Ge–H stretches of chloro(methyl)germane with 3 quanta

In chloro(methyl)germane (SMILES [CH3][GeH2][Cl]), take 2 Ge–H bonds that share their Ge atom, namely those of the GeH₂ group, and no other motion. With Δrᵢ a bond's extension and Morse parameters a = 1.46 Å⁻¹, let xᵢ = aᵢΔrᵢ ∈ ℝ, pᵢ = −i∂/∂xᵢ and yᵢ = 1 − exp(−xᵢ). Masses, angles and B3LYP/def2-SVP force constants, rounded, give in cm⁻¹

H = 36.1(p₁² + p₂²) − 0.34p₁p₂ + 31600(y₁² + y₂²) + 100y₁y₂.

With eigenvalues E₀ ≤ E₁ ≤ … counted by multiplicity, enclose the cluster E₆ to E₉, in which the bonds share 3 quanta. All claims are about this model, not about experiment.

Bounds, including derived ones and the highest Ritz value, are rounded outwards (lower ones down, upper ones up), and the fraction paid for each cross term is rounded up. Percentages come from the printed numbers.

Uncoupled, the Morse levels are 2136.127(v + ½) − 36.1(v + ½)². In products of those states the cluster's diagonal energies are 8093.5 for |30⟩, |03⟩; 8238.1 for |21⟩, |12⟩. Moving one quantum gives elements such as ⟨30|H|21⟩ = −5.2 and ⟨21|H|12⟩ = −6.0; for harmonic bonds 1 and 2 with a single quantum it would be −0.17·29.59 + 50/29.59 = −3.3, where 29.59 is √(31600/36.1). The eigenvalues of this block are the usual local-mode estimate, and are not bounds.

To count levels, pay for each cross term out of its two squares (2|ab| ≤ a² + b²). That leaves 0.995 of the pᵢ² terms and 0.998 of the yᵢ² terms, so H is at least a sum of Morse oscillators with levels 2128.648(v + ½) − 35.9195(v + ½)². It gives E₆ ≥ 8065.6, which is 27.6 too low. But it has just 10 states with at most 3 quanta, and the lowest of the others, |04⟩, proves E₁₀ ≥ 9906.8.

That is 1663 above the highest Ritz value in those 10 products, 8244.29, so Temple's inequality, with that Ritz vector's variance, gives E₉ ≥ 8244.14. For the other levels it would divide by spacings inside the cluster. Lehmann's method needs only the outer gap: if (H − λ)(H − 9906.8) is negative on a j-dimensional space, then E_(10−j) > λ. The table gives the distance between Lehmann's and Ritz's bounds before rounding (but with their floating-point margins), for three levels and for the widest in the cluster, which is also given relative to the cluster's spread of 151.

quanta in the basis | functions | E₀ | E₆ | E₉ | widest | widest/spread | time
≤ 3 | 10 | 2.5×10⁻⁵ | 0.089 | 0.14 | 0.15 | 0.099% | 20 ms
≤ 5 | 21 | 2.0×10⁻⁷ | 0.011 | 0.0096 | 0.024 | 0.016% | 20 ms
≤ 7 | 36 | 4.3×10⁻⁸ | 0.00017 | 9.9×10⁻⁵ | 0.00030 | 0.00020% | 30 ms
≤ 9 | 55 | 5.7×10⁻⁸ | 4.0×10⁻⁶ | 2.0×10⁻⁶ | 5.1×10⁻⁶ | 3.4×10⁻⁶% | 40 ms

The best enclosures are 2118.09552 ≤ E₀ ≤ 2118.09553 and the following. The last column is the Ritz state's weight on products with all quanta in one bond, uncertified.

level | enclosure | block's eigenvalue | which is | weight
E₆ | [8093.20606, 8093.20607] | 8093.2454 | too high | 1.00
E₇ | [8093.25831, 8093.25833] | 8093.2980 | too high | 1.00
E₈ | [8232.24578, 8232.24580] | 8232.2881 | too high | 0.001
E₉ | [8244.22284, 8244.22286] | 8244.2626 | too high | 0.001

The same calculation encloses the lower clusters. The lowest 2 levels of a cluster span [6.3413, 6.3414] with 1 quantum, [0.73567, 0.73569] with 2 and [0.052240, 0.052270] with 3. So for these Ge–H bonds the span provably shrinks from 1 to 3 quanta.

Gaps and ratios use the printed bounds unless stated. Intermediate decimals and uncertified values are each rounded from full precision.